Bounds on the magnetization of the t–J model on the sawtooth chain at n = 2/3

Spin-½ electrons move on an infinite one-dimensional lattice with sites A and B in each cell, and the operators c are projected so that no site is doubly occupied. Each cell's bonds, with the far end's cell offset in brackets, are of two types:
  α (base): A–A(1), with t = 1, J = 0.4
  β (teeth): A–B, B–A(1), with t = 1.5, J = 0.9
Coordination numbers are 4 for A, and 2 for B.

  H = Σ_bonds [−t T_ij + J(S_i·S_j − (1/4) n_i n_j)],

with T_ij = Σ_σ (c†_iσ c_jσ + h.c.), n_i = n_i↑ + n_i↓ and S_i the spin at i. There are n = 2/3 electrons per site, or 4/3 per cell. Let m be twice the total Sᶻ per site, and e(m) the lowest energy per site at that m. How large can m be in a ground state, with and without a field term −b m?

Bounds are rounded outwards (lower ones down, upper ones up), and the lines' intercepts down. Percentages come from the printed numbers, and the percentage of saturation is rounded up.

Lower bounds come from Anderson's argument. In a symmetry-averaged state equivalent terms have equal means, so one cell of H − μ Σ n_i − 2bSᶻ has the same mean as any cluster operator h with the same total coefficient for each type of term. That mean is at least the lowest level of h over all particle numbers. The coefficients are optimized on the sites A0 B0 A1 B1 A2, and then on A0 B0 A1 B1 A2 B2 A3 B3 A4, there with T_ij and S_i·S_j allowed on further pairs, in 5 s a point. Sites are named by position, so B1 is site B of cell 1. Upper bounds are from matrix-product states of bond dimension up to 56. The gap between the two is given relative to the energy 1.1339 that the lowest trial state gains over uncorrelated sites, filled at random. These have energy −0.1222.

At m = 1/6, with sites numbered from 1 as listed, the coefficients on five sites, at μ = 0.82 and b = 0.26, round to
  h = −(T_13 + T_35)/2 − 0.69(T_12 + T_45)/2 − 2.31(T_23 + T_34)/2 + 0.4(S_1·S_3 + S_3·S_5)/2 − 0.32(S_1·S_2 + S_4·S_5)/2 + 2.12(S_2·S_3 + S_3·S_4)/2 − 0.1(n_1 n_3 + n_3 n_5)/2 − 0.18(n_1 n_2 + n_4 n_5)/2 − 0.27(n_2 n_3 + n_3 n_4)/2 − 0.52(n_1 + n_5)/2 − 0.3 n_3 − 0.82(n_2 + n_4)/2 + 0.02(Sᶻ_1 + Sᶻ_5)/2 − 0.54 Sᶻ_3 − 0.52(Sᶻ_2 + Sᶻ_4)/2.
With 0, 1, 2, … electrons the lowest levels are about 0.00, −2.44, −3.53, −3.792, −3.788, −3.43. The proved minimum gives e ≥ [−3.7916 + 0.82 × 4/3 + 0.26 × 1/3]/2 = −1.3058. A separate certificate, not shown, has less rounded coefficients, and its own minimum over all particle numbers gives −1.3044.

At m = 5/9, the coefficients on five sites, at μ = 0.59 and b = 1.52, round to
  h = −(T_13 + T_35)/2 − 1.56(T_12 + T_45)/2 − 1.44(T_23 + T_34)/2 + 0.4(S_1·S_3 + S_3·S_5)/2 + 0.84(S_1·S_2 + S_4·S_5)/2 + 0.96(S_2·S_3 + S_3·S_4)/2 − 0.1(n_1 n_3 + n_3 n_5)/2 − 0.73(n_1 n_2 + n_4 n_5)/2 + 0.28(n_2 n_3 + n_3 n_4)/2 + 0.11(n_1 + n_5)/2 − 0.7 n_3 − 0.59(n_2 + n_4)/2 − 1.51(Sᶻ_1 + Sᶻ_5)/2 − 1.53 Sᶻ_3 − 3.04(Sᶻ_2 + Sᶻ_4)/2.
The levels are about 0.00, −2.75, −4.214, −4.245, −4.248, −4.220. The proved minimum gives e ≥ [−4.2476 + 0.59 × 4/3 + 1.52 × 10/9]/2 ≥ −0.8861. A separate certificate with less rounded coefficients gives −0.8851.

The table's other lower bounds, including all those on 9 sites, come from separate certificates that are not shown. Unless stated otherwise, what follows uses the better lower bound in each row. Full polarization is m = 2/3. Each certificate holds at every m, as a line of slope b below e(m).
m | lower bound, 5 sites | lower bound, 9 sites | upper bound | gap | the better bound's line
0 | −1.3251 | −1.2817 | −1.2561 | 2.3% | −1.2817
1/6 | −1.3044 | −1.2517 | −1.2298 | 1.9% | −1.3117 + 0.36m
1/3 | −1.2117 | −1.1759 | −1.1619 | 1.2% | −1.4226 + 0.74m
4/9 | −1.0536 | −1.0312 | −1.0162 | 1.3% | −1.6308 + 1.349m
1/2 | −0.9695 | −0.9547 | −0.9413 | 1.2% | −1.6557 + 1.402m
5/9 | −0.8851 | −0.8754 | −0.8669 | 0.75% | −1.6766 + 1.442m
2/3 | −0.7154 | −0.7138 | −0.7126 | 0.11% | –
At full polarization any large enough b will do, so no line is listed.

Without a field, no line may lie above a trial energy at the ground state's m. Here the state with m = 0 reaches −1.2561, so m ≤ (−1.2561 + 1.3117)/0.36 ≤ 0.16. That is 24% of saturation at most. By convexity and spin reversal e(0) is the minimum, so full polarization costs at least −0.7138 + 1.2561 = 0.5423 and at most −0.7126 + 1.2817 = 0.5691 per site. To beat the state with m = 5/9, saturation needs b ≥ (−0.7138 + 0.8669)/(1/9) ≥ 1.377.

In a field, m minimizes e − bm. A line a + sm and a trial value Φ of e − bm then require a + (s − b)m ≤ Φ.
  At b = 0.3 the state with m = 1/6 reaches −1.2798, so m ≤ (−1.2798 + 1.4226)/(0.74 − 0.3) ≤ 0.33.
  At b = 0.6 the state with m = 1/3 reaches −1.3619, so m ≥ (−1.3619 + 1.3117)/(0.36 − 0.6) ≥ 0.20 and m ≤ (−1.3619 + 1.6308)/(1.349 − 0.6) ≤ 0.36.
  At b = 0.9 the state with m = 1/3 reaches −1.4619, so m ≥ (−1.4619 + 1.3117)/(0.36 − 0.9) ≥ 0.27 and m ≤ (−1.4619 + 1.6308)/(1.349 − 0.9) ≤ 0.38.
  At b = 1.2 the state with m = 1/3 reaches −1.5619, so m ≥ (−1.5619 + 1.4226)/(0.74 − 1.2) ≥ 0.30 and m ≤ (−1.5619 + 1.6308)/(1.349 − 1.2) ≤ 0.47.

Convexity also brackets the field that holds a given m between chords:
  m = 1/6: b ≥ (−1.2517 + 1.2561)/(1/6) ≥ 0.02 and b ≤ (−1.1619 + 1.2517)/(1/6) ≤ 0.54
  m = 1/3: b ≥ (−1.1759 + 1.2298)/(1/6) ≥ 0.32 and b ≤ (−0.7126 + 1.1759)/(1/3) ≤ 1.39
  m = 4/9: b ≥ (−1.0312 + 1.1619)/(1/9) ≥ 1.17 and b ≤ (−0.7126 + 1.0312)/(2/9) ≤ 1.44
  m = 1/2: b ≥ (−0.9547 + 1.1619)/(1/6) ≥ 1.24 and b ≤ (−0.7126 + 0.9547)/(1/6) ≤ 1.46
  m = 5/9: b ≥ (−0.8754 + 1.1619)/(2/9) ≥ 1.28 and b ≤ (−0.7126 + 0.8754)/(1/9) ≤ 1.47